An electron and a repulsive charge in a spherical cavity with a Neumann wall: Temple and Lehmann bounds

In effective atomic units, H = −½∇² + 1/r acts in the 3D continuum region r < 6, with ∂ψ/∂r = 0 at r = 6. Enclose E, the lowest level with ℓ = 1. Levels are counted within that sector.

Bounds, including intermediate ones, are rounded outwards (lower ones down, upper ones up). Gaps and percentages come from the printed numbers.

If E < ρ ≤ E₂, the second level, then (H − E)(H − ρ) ≥ 0. That gives Temple's E ≥ ⟨H⟩ − variance/(ρ − ⟨H⟩) whenever ⟨H⟩ < ρ. Since 1/r ≥ 1/6, and the second level without it is at least 0.4901, E₂ ≥ 0.6567. Rounding down, take ρ = 0.65.

Put r = 6x and write the radial function as r f(x). On 0 < x < 1,
  Hf = [−x f″ − 4f′ + 12f]/(72x).
The measure is x⁴ dx, and f needs f′(1) = −f(1). The first three basis functions are
  f₁ = 2 − x,  Hf₁ = (7/18)/x − 1/6
  f₂ = 3x − 2x²,  Hf₂ = −(1/6)/x + 7/9 − (1/3)x
  f₃ = 4x² − 3x³,  Hf₃ = −5/9 + (17/12)x − ½x²
i, j | ⟨fᵢ, fⱼ⟩ | ⟨fᵢ, Hfⱼ⟩ | ⟨Hfᵢ, Hfⱼ⟩
1, 1 | 29/105 | 7/90 | 229/9720
1, 2 | 1/4 | 257/3780 | 119/6480
2, 2 | 29/126 | 79/1260 | 97/5670
1, 3 | 19/84 | 181/3024 | 673/45360
2, 3 | 19/90 | 29/504 | 713/45360
3, 3 | 97/495 | 23/420 | 293/18144

Alone, f₁ has ⟨H⟩ = 49/174 ≈ 0.2816 and variance 0.005999. Subtracting 0.005999/0.3684 ≈ 0.0163 gives E ≥ 0.2653.
The 2×2 secular equation 15255ε² − 17478ε + 3629 = 0 has roots 0.27240 and 0.87333 (rounded up), so E ≤ 0.27240. Lehmann's vector, which maximizes the Temple bound, is near
  f = f₁ + 5f₂ = 2 + 14x − 10x²,
  Hf = −(4/9)/x + 67/18 − (5/3)x,
with ⟨H⟩ = 8789/32244 ≈ 0.2725778 and variance 1.303e-4. Subtracting 1.303e-4/0.3774 ≈ 0.0003453 gives E ≥ 0.272232.
The 3×3 secular equation 83232ε³ − 234864ε² + 176894ε − 32439 = 0 has roots 0.27238, 0.83429 and 1.7152 (rounded up), so E ≤ 0.27238. Lehmann's vector is near
  f = f₁ + 4f₂ + f₃ = 2 + 11x − 4x² − 3x³,
  Hf = −(5/18)/x + 43/18 + (1/12)x − ½x²,
with ⟨H⟩ = 187913/689892 ≈ 0.2723803 and variance 3.383e-5. Subtracting 3.383e-5/0.3776 ≈ 0.0000896 gives E ≥ 0.2722907.

More polynomials close the gap, which is given relative to Δ = E₂ − E ≈ 0.556:
functions | Ritz upper | Temple with Ritz's vector | Lehmann lower | gap/Δ | seconds
1 | 0.282 | 0.265 | 0.265 | 0.031 | 0.002
2 | 0.27240 | 0.27218 | 0.27225 | 2.7e-4 | 0.003
3 | 0.272372 | 0.272282 | 0.272296 | 1.4e-4 | 0.003
4 | 0.2723598 | 0.2723574 | 0.2723579 | 3.4e-6 | 0.004
6 | 0.2723595477 | 0.2723595444 | 0.2723595452 | 4.5e-9 | 0.007

The lower bound that each floor gives, with three functions (the last is min Hψ/ψ for a polynomial with one node):
floor | ρ | Lehmann
potential's minimum | 0.6567 | 0.2722977
local energy | 0.827 | 0.2723531
At ρ = 0.65, raising the lower bound from 0.272296 to 0.2723595452 closes 84% of the 3-function gap.

The sector's lowest level of H + gr² is concave in g, with slope ⟨r²⟩. Local-energy bounds put it above 0.2749152 at g = 0.0001, above 0.2698021 at g = −0.0001 and below 0.2723596 at g = 0. The two chords give 25.556 ≤ ⟨r²⟩ ≤ 25.575.